Choosing moments to bound the energy of a pentagonal antiprism in the Hubbard model

The 10 sites have one orbital each, and the 20 bonds are 1–2–…–10, 1–3, 1–9, 1–10, 2–4, 2–10, 3–5, 4–6, 5–7, 6–8, 7–9 and 8–10. The Hamiltonian is H = −t Σ hᵢⱼ + U Σ nᵢ↑nᵢ↓, where hᵢⱼ = Σσ (c†ᵢσ cⱼσ + h.c.) hops along a bond. Here t = 1 and U = 8, so energies are in units of t.

E₀ is the lowest energy of this finite lattice model with 10 electrons. Which of 10 families of constraints raise a lower bound on it most?

Bounds are rounded outwards (lower ones down, upper ones up), and in the table of candidates, shares between 1.5% and 2% are rounded down. Unless stated otherwise, gaps and percentages come from the printed numbers.

The one-electron levels are −4, −2.236 (twice), 0, 1 (four times) and 2.236 (twice), so 10 free electrons leave an open shell, with two in the four orbitals at 1, at a total of −14.94. With the interaction, the best determinant found, which breaks spin symmetry with |n↑ − n↓| up to 0.94, gives E₀ ≤ −3.424, and a Lanczos vector of spin 0 over 63,504 determinants gives E₀ ≤ −4.471. Their difference, 1.047, serves as the correlation energy.

A ground state makes the matrix ⟨A†B⟩ positive semidefinite for A, B in any list of operators, and has ⟨A†(Σnᵢ − 10)⟩ = 0, so the least ⟨H⟩ under these conditions is a lower bound. The first list has 1, cᵢσ, nᵢ, nᵢ↑nᵢ↓, cᵢ↑cᵢ↓, the spins Sᵢ and their adjoints. Averaging over spin rotations and the 20 permutations of the sites that preserve H leaves 32 unknown moments, and the bound is −14.945, which up to rounding is no better than dropping the interaction. No state has the optimal moments found. They make site 1 empty, single and double with probabilities p₀ = 0.000, p₁ = 1.000 and p₂ = 0.000, for which Cauchy–Schwarz limits √(⟨h₁₂⟩² + ⟨h₁₃⟩² + ⟨h₁₉⟩² + ⟨h₁,₁₀⟩²) to √(8p₁)(√p₀ + √p₂) = 0.00, yet they have √(0.547² + 0.947² + 0.947² + 0.547²) = 1.55.

At site 1 the equations of motion are
  [c₁↑, H] = −c₂↑ − c₃↑ − c₉↑ − c₁₀↑ + 8n₁↓c₁↑,
  [n₁↓c₁↑, H] = 8n₁↓c₁↑ − (n₁↓c₂↑ − S⁻₁c₂↓ + c†₂↓c₁↑c₁↓) − (n₁↓c₃↑ − S⁻₁c₃↓ + c†₃↓c₁↑c₁↓) − (n₁↓c₉↑ − S⁻₁c₉↓ + c†₉↓c₁↑c₁↓) − (n₁↓c₁₀↑ − S⁻₁c₁₀↓ + c†₁₀↓c₁↑c₁↓).
They suggest some of these 10 candidates, each taken together with adjoints, spin-rotated images and i ↔ j:
- Hubbard operators: nᵢ↓cᵢ↑ on the 10 sites
- bond hops: c†ᵢσ cⱼσ′ on the 20 bonds
- spin-dressed electrons: Sᶻᵢcⱼ↑ + S⁻ᵢcⱼ↓ on the 20 bonds
- pair-dressed holes: c†ⱼ↓cᵢ↑cᵢ↓ on the 20 bonds
- electron triples: cᵢ↑cᵢ↓cⱼ↑ on the 20 bonds
- distant spin dressings: Sᶻᵢcₖ↑ + S⁻ᵢcₖ↓ on the 20 pairs i, k two bonds apart
- distant hops: c†ᵢσ cₖσ′ on the 20 pairs i, k two bonds apart
- two-site density matrices: ρ ⪰ 0 on the 20 bonds
- three-site density matrices: ρ ⪰ 0 on the 40 connected triples
- stationarity conditions: ⟨[H, A†B]⟩ = 0, true of any eigenstate, for A and B of the form cᵢ↑ or nᵢ↓cᵢ↑

Each round tries every candidate left. The table gives the share of the remaining gap that it closes, and the best is kept. A row ends when its family is kept. Nothing tried in round 6 reaches 2%, so we stop there. Figures for sets whose bounds aren't printed use unrounded values.

candidate | round 1 | round 2 | round 3 | round 4 | round 5 | round 6
Hubbard operators | 73%
bond hops | 69% | 8% | 3% | 0% | 0.5% | 1%
spin-dressed electrons | 0% | 66%
pair-dressed holes | 29% | 5% | 1.7% | 2%
electron triples | 0% | 0% | 0% | 0% | 1% | 0.1%
distant spin dressings | 0% | 8% | 34%
distant hops | 2% | 0% | 12% | 0% | <0.1% | <0.1%
two-site density matrices | 28% | 1.7% | 0% | 0% | 0% | 0%
three-site density matrices | 60% | 19% | 16% | 0% | 2%
stationarity conditions | 0% | 0% | 0% | 0% | 0.1% | <0.1%

round | added | moments | largest block | seconds for the kept set | E₀ ≥ | gap/correlation energy
1 | Hubbard operators | 42 | 6 | 0.06 | −7.267 | 267%
2 | spin-dressed electrons | 117 | 16 | 0.1 | −5.422 | 91%
3 | distant spin dressings | 246 | 26 | 0.5 | −5.103 | 60%
4 | pair-dressed holes | 410 | 36 | 0.9 | −5.090 | 59%
5 | three-site density matrices | 502 | 36 | 1.2 | −5.076 | 58%

The spin-dressed electrons work together with the Hubbard operators: they raise the bound by under 0.001 in round 1, but by 1.845 in round 2. Once the Hubbard operators are in, the gain from bond hops falls from 7.201 to 0.212. Leaving one family out of the final set multiplies its gap by 4.5 (Hubbard operators), 2.8 (spin-dressed electrons), 1.26 (distant spin dressings), 1.04 (pair-dressed holes) and 1.02 (three-site density matrices).

Here are some uncertified moments of the optima found, beside the symmetry-averaged trial state's. Spin correlations are left out where the energy needn't fix them yet.

moment | round 1 | round 2 | round 5 | trial state
⟨n₁↑n₁↓⟩ | 0.053 | 0.055 | 0.055 | 0.047
⟨h₁₂⟩ | 0.553 | 0.363 | 0.333 | 0.311
⟨h₁₃⟩ | 0.598 | 0.615 | 0.617 | 0.511
⟨S₁·S₂⟩ | – | −0.135 | −0.074 | −0.124
⟨S₁·S₃⟩ | – | −0.389 | −0.328 | −0.308

The mean occupations per one-electron orbital, each rounded on its own, are:

level | round 1 | round 2 | round 5 | trial state
−4.000 | 1.908 | 1.714 | 1.720 | 1.711
−2.236 | 1.789 | 1.624 | 1.604 | 1.495
0.000 | 1.163 | 1.393 | 1.398 | 1.249
1.000 | 0.683 | 0.771 | 0.740 | 0.758
2.236 | 0.310 | 0.280 | 0.356 | 0.510

With the multipliers checked in interval arithmetic, the families kept give −5.076 ≤ E₀ ≤ −4.471. For other values of U, here is the bracket with the first list and Hubbard operators, and the share of it that one more family closes.

U | −8 | −2 | 1 | 2 | 4 | 16
E₀ ≤ | −45.321 | −21.170 | −12.709 | −10.781 | −7.738 | −2.413
E₀ ≥ | −47.267 | −22.104 | −13.418 | −12.104 | −10.027 | −4.462
bond hops | 0% | 0% | 0% | 1% | 5% | 6%
spin-dressed electrons | 15% | 19% | 64% | 63% | 62% | 76%
pair-dressed holes | 20% | 10% | 3% | 3% | 4% | 4%
electron triples | 0% | 0% | 0% | 0% | 0% | 0%
distant spin dressings | 2% | 6% | 11% | 8% | 9% | 7%
distant hops | 0% | 0% | 0% | 0% | 0% | 0%
two-site density matrices | 2% | 0% | 0% | 0% | 0% | 4%
three-site density matrices | 23% | 2% | 0.4% | 3% | 10% | 28%
stationarity conditions | 0% | 0% | 0% | 0% | 0% | 0%